Hydrogen in a hard sphere with a tetrahedral field

In atomic units and without spin, H = ½p² − 1/r + 0.009(x²z − y²z) in the continuum ball r < 6, with ψ = 0 at its wall. Enclose E, the lowest level with L_z ≡ 0 mod 2 and even parity in y. Levels are counted within that sector.

Bounds are rounded outwards (lower ones and floors down, upper ones up). Gaps come from the printed numbers.

Split off U = 0.009(x²z − y²z), which is at least −0.74844 in the ball. The rest separates, and local energies bound its first levels:
level | orbital (m) | at least | with U = −0.74844
1 | 1s | −0.4993 | −1.2478
2 | 2p (0) | −0.0556 | −0.8041
3 | 2s | 0.0127 | −0.7358
4 | 3d (0) | 0.1803 | −0.5682
5 | 3d (2) | 0.1803 | −0.5682
6 | 4f (0) | 0.4215 | −0.3270
7 | 4f (2) | 0.4215 | −0.3270
8 | 3p (0) | 0.4215 | −0.3270
9 | 3s | 0.6317 | −0.1168
10 | 5g (0) | 0.6875 | −0.0610

Try f = (6 − r)Y(0, 0), where Y(ℓ, m) are normalized spherical harmonics with Condon–Shortley signs, taken real and going as cos mφ.
  (x²z − y²z)Y(0, 0) = r³[(2√105/105)Y(3, 2)], and ⟨r³⟩ = 270/7.
With ⟨½p²⟩ = 5/36 and ⟨1/r⟩ = 5/12, E ≤ 5/36 − 5/12 ≤ −0.2777, and the variance is 0.09360. Temple's bound E ≥ ⟨H⟩ − variance/(ρ − ⟨H⟩) needs a floor ρ under level 2 but above ⟨H⟩, and −0.8041 is too low.

To raise it, replace U by sU − 0.74844(1 − s), so that every level rises with s. A floor ρ for one level then stays valid at larger s. There, each negative root of (H − ρ)v = μ(H − ρ)²v in a basis gives a floor ρ + 1/μ for one of the levels below (Lehmann). With 308 polynomials, and each s chosen beforehand from their Ritz values:
s | floor used | new floors, from level 1 | seconds, given the matrices
0.05 | −0.0610 for level 10 | −1.2103, −0.7667, −0.6984, −0.5308, −0.5307, −0.2897, −0.2896, −0.2895, −0.0793 | 0.03
0.3 | −0.0793 for level 9 | −1.0233, −0.5813, −0.5139, −0.3466, −0.3444, −0.1083, −0.1048, −0.1020 | 0.04
0.6 | −0.1083 for level 6 | −0.7990, −0.3621, −0.2973, −0.1309, −0.1221 | 0.04
0.8 | −0.1309 for level 4 | −0.6495, −0.2183, −0.1561 | 0.03
0.85 | −0.1561 for level 3 | −0.6121, −0.1826 | 0.03
With ρ = −0.1826 as the floor for level 2, the single function f gives about −0.27778 − 0.09360/0.09518, so E ≥ −1.27. Two orthogonal functions, each normalized, do better:
function | row of H | row of H² | coefficient
(6 − r)Y(0, 0) | −0.2778, 0.2205 | 0.1708, −0.1109 | 5
(6 − r)(r − 3)Y(0, 0) | 0.2205, 0 | −0.1109, 0.3105 | −1
That mixture has ⟨H⟩ ≈ −9.15/26 ≈ −0.3519, ⟨H²⟩ ≈ 5.6895/26 ≈ 0.2188 and variance 0.0950, so −0.92 ≤ E ≤ −0.35.

Lehmann's lower bound is Temple's for the best mixture. Here it and Ritz's upper bound use polynomials in r, x, y and z that vanish at the wall, and Δ ≈ 0.424 is the distance to level 2.
degree | functions | Lehmann from −0.1826 | Ritz | gap/Δ | seconds, given the matrices
1 | 1 | −1.27 | −0.27 | 2.4 | 0.003
2 | 3 | −0.91 | −0.39 | 1.2 | 0.003
3 | 7 | −0.78 | −0.47 | 0.73 | 0.004
4 | 13 | −0.60 | −0.49 | 0.26 | 0.004
5 | 22 | −0.513 | −0.499 | 0.033 | 0.004
7 | 50 | −0.500070 | −0.500000 | 1.7e-4 | 0.005
9 | 95 | −0.50000262 | −0.50000237 | 5.9e-7 | 0.008
The first floor, −0.8041, is below E itself.

The best function has ⟨x²z − y²z⟩ ≈ −0.169 (f has 0), and its largest weights are 0.99917 on Y(0, 0), 8.2e-4 on Y(3, 2), 4.1e-6 on Y(4, 0), 3.0e-6 on Y(4, 4) and 2.1e-6 on Y(6, 4) (uncertified).

Scaling the applied field:
factor | steps in s | level 2's floor before | after | lower | upper
0.1 | 1 | −0.1305 | −0.0707 | −0.499285 | −0.499284
0.3 | 2 | −0.2802 | −0.0684 | −0.499340 | −0.499339
0.7 | 3 | −0.5796 | −0.0654 | −0.499625 | −0.499624
1 | 5 | −0.8041 | −0.1826 | −0.500003 | −0.500002
1.3 | 5 | −1.0286 | −0.4107 | −0.500546 | −0.500544